Delsarte–Yudin bounds for 33 particles on the sphere S² with the Riesz repulsion 1/√r

N = 33 classical particles lie on the unit sphere in ℝ³, and r is the chord between two. The energy E sums 1/√r over all 528 pairs, and E₀ is its minimum.

Bounds are rounded outwards (lower ones down, upper ones up). Gaps come from the printed bounds, and shares of the gap are rounded so that they add up.

With t = x·y = 1 − r²/2, a pair has f(t) = 1/(2 − 2t)^(1/4). The zonal polynomials of S² are P₁ = t, P₂ = (3t² − 1)/2, P₃ = (5t³ − 3t)/2, P₄ = (35t⁴ − 30t² + 3)/8, P₅ = (63t⁵ − 70t³ + 15t)/8, P₆ = (231t⁶ − 315t⁴ + 105t² − 5)/16, … By the addition theorem, each structure factor S_k = 1 + (2/33) Σ_pairs P_k(t) is a sum of squares. For h = Σ c_k P_k,
E = 544.5 c₀ − 16.5 h(1) + Σ_pairs (f − h) + 16.5 Σ_(k≥1) c_k S_k,
so E₀ ≥ 544.5 c₀ − 16.5 h(1) if h ≤ f and c₁, c₂, … ≥ 0.

Where should h touch f? The uniform moments are ⟨t^j⟩ = 0, 1/3, 0, 1/5, 0, 1/7, 0, 1/9, 0, … If S₁ to S_m vanished, a particle's 32 partners would have Σ t^j = 33⟨t^j⟩ − 1 = −1, 10, −1, 28/5, −1, 26/7, −1, 8/3, −1, … up to j = m. Rule m, the Gauss or Radau quadrature for these sums, puts w partners at each root t of a polynomial. As f's derivatives are nonnegative, its Hermite interpolant there is an h ≤ f. Each has c_k ≥ 0, and proves E₀ ≥ 16.5 Σ w f. The last column is the rule's own 1 + Σ w P_(m+1)(t), which no real configuration can make negative. All entries are calculated from the unrounded t and w.
m | polynomial | t (w) | f(t) | lower bound | S_(m+1)
1 | 32t + 1 | −1/32 (32) | 0.8345 | 440.5 | −15
2 | (t + 1)(31t − 9) | −1 (7.98), 9/31 (24.03) | 0.7071, 0.9162 | 456.2 | −16
3 | 29t² + 2t − 9 | −0.593 (15.91), 0.524 (16.09) | 0.7485, 1.012 | 465.23 | −11
4 | (t + 1)(45t² − 14t − 9) | −1 (3.52), −0.318 (16.26), 0.629 (12.22) | 0.7071, 0.7848, 1.077 | 468.89 | −11
5 | 40t³ + 5t² − 22t − 1 | −0.785 (8.74), −0.045 (14.04), 0.705 (9.21) | 0.7275, 0.8317, 1.141 | 471.15 | −7.7
6 | (t + 1)(245t³ − 65t² − 105t + 13) | −1 (1.95), −0.599 (10.26), 0.119 (12.22), 0.745 (7.57) | 0.7071, 0.7478, 0.8680, 1.183 | 472.149 | −7.2
7 | 595t⁴ + 140t³ − 450t² − 60t + 39 | −0.871 (5.32), −0.387 (10.03), 0.252 (10.26), 0.772 (6.4) | 0.7190, 0.7748, 0.9041, 1.216 | 472.686 | −4.5
8 | (t + 1)(273t⁴ − 28t³ − 182t² + 12t + 13) | −1 (1.17), −0.751 (6.58), −0.252 (9.39), 0.322 (9), 0.783 (5.85) | 0.7071, 0.7310, 0.7950, 0.9267, 1.232 | 472.867 | −2.3
9 | 168t⁵ + 105t⁴ − 140t³ − 70t² + 20t + 5 | −0.932 (2.89), −0.646 (6.42), −0.181 (8.6), 0.348 (8.4), 0.786 (5.69) | 0.7133, 0.7424, 0.8067, 0.9356, 1.237 | 472.9065 | 3.3
At m = 10, the rule has a root outside (−1, 1). Rule 9 has S₁₁ = 8.6, S₁₂ = −2.4, S₁₃ = −2.0, S₁₄ = 1.5, S₁₅ = −0.38.

For an explicit h of degree 5, round the nodes to −0.8, −0.8, 0, 0, 0.7, 0.7 (doubled where h is tangent). Calculated unrounded and shown to 5 decimals, f's divided differences are
order 0: 0.72598, 0.72598, 0.8409, 0.8409, 1.13622, 1.13622
order 1: 0.10083, 0.14365, 0.21022, 0.42189, 0.94685
order 2: 0.05352, 0.08322, 0.30238, 0.74994
order 3: 0.03713, 0.1461, 0.63937
order 4: 0.07265, 0.32885
order 5: 0.1708
h = 0.72598 + 0.10083(t + 0.8) + 0.05352(t + 0.8)² + 0.03713(t + 0.8)²t + 0.07265(t + 0.8)²t² + 0.1708(t + 0.8)²t²(t − 0.7)
= 0.8409 + 0.21022t + 0.0829t² + 0.07139t³ + 0.22637t⁴ + 0.1708t⁵
= 0.9138 + 0.32626 P₁ + 0.18462 P₂ + 0.10446 P₃ + 0.05174 P₄ + 0.02169 P₅.
Here f − h = (t + 0.8)²t²(t − 0.7)² f⁽⁶⁾(ξ)/720 ≥ 0, h(1) = 1.6026 and E₀ ≥ 471.1.

Rule 9 violates S₁₂ ≥ 0. Linear programs go further, with h ≤ f proved in interval arithmetic.
degree | k > 9 held at S_k ≈ 0 | nearest shells t (w) with w ≥ 0.01, uncertified | lower bound | next S_k ≤ −0.002 (k ≤ 28) | seconds
12 | 12 | −0.172 (8.41), 0.35 (8.34), 0.786 (5.68) | 472.9083 | S₁₃ = −4.4 | 0.08
13 | 12, 13 | −0.114 (6.59), 0.357 (8.07), 0.787 (5.65) | 472.9133 | S₁₄ = −3.5 | 0.07
14 | 12, 13, 14 | 0.009 (3.72), 0.368 (7.57), 0.787 (5.62) | 472.9179 | S₁₅ = −3.5 | 0.08
15 | 12, 13, 14, 15 | 0.153 (3.35), 0.389 (6.41), 0.788 (5.58) | 472.9225 | S₁₆ = −2.4 | 0.08
28 | 12, 13, 14, 15, 16, 17, 20, 23, 24, 25, 26 | 0.249 (4.74), 0.421 (4.38), 0.789 (5.54) | 472.9259 | – | 0.1

The best of 1000 numerical descents has, numerically, the point group Cs and 20 kinds of site, with t from −1 to 0.832. Its verified energy gives 472.9259 ≤ E₀ ≤ 472.9986. Random positions average 497.80, so the correlation energy (the amount that the upper bound saves) is 24.80. Relative to the correlation energy, the gap is 131% at degree 1, 68% at 2, 31% at 3, 17% at 4, 7.5% at 5, 3.4% at 6, 1.3% at 7, 0.53% at 8, 0.37% at 9, 0.36% at 12, 0.34% at 13, 0.33% at 14, 0.31% at 15 and 0.29% at 28.

Of the remaining gap of 0.0727, Σ (f − h) supplies 42.7% (all shares are uncertified, and from unrounded values). Here the trial's pairs are assigned to the relaxed optimum's nearest shell in t, for the first 7 of 11:
r | partners, relaxed | partners, trial | share of gap
0.650 | 5.54 | 5.76 | 41.0%
1.076 | 4.38 | 4.06 | 1.3%
1.225 | 4.74 | 5.21 | 0.3%
1.525 | 6.00 | 4.85 | 0.1%
1.660 | 3.32 | 4 | under 0.1%
1.755 | 0.43 | 1.21 | under 0.1%
1.837 | 4.04 | 2.24 | under 0.1%
The S_k supply 57.3%, with 20.7% from those that the next table leaves out. Forbidding P_k at degree 28 adds the last column to the relative gap. A 0 means zero within the solvers' tolerance.
k | c_k | relaxed S_k | trial S_k | share of gap | loss
1 | 0.350 | 0 | 6.2×10⁻⁸ | under 0.1% | 336%
2 | 0.219 | 0 | 7.9×10⁻⁵ | 0.4% | 114%
5 | 0.0554 | 0 | 0.0064 | 8.1% | 13%
7 | 0.0149 | 0 | 0.015 | 5.2% | 2.5%
8 | 0.00580 | 0 | 0.026 | 3.4% | 0.81%
9 | 0.00143 | 0 | 0.33 | 10.9% | 0.13%
10 | 0 | 5.0 | 5.6 | 0% | 0
11 | 0 | 4.1 | 1.6 | 0% | 0
12 | 0.000390 | 0 | 0.97 | 8.6% | 0.037%

No slack term can exceed the gap, so a ground state has every r ≥ 0.38 (by interval bounds on the last f − h; the trial's least is 0.579) and S₁ ≤ 0.0727/(16.5c₁) ≤ 0.013, or |Σx| ≤ 0.66.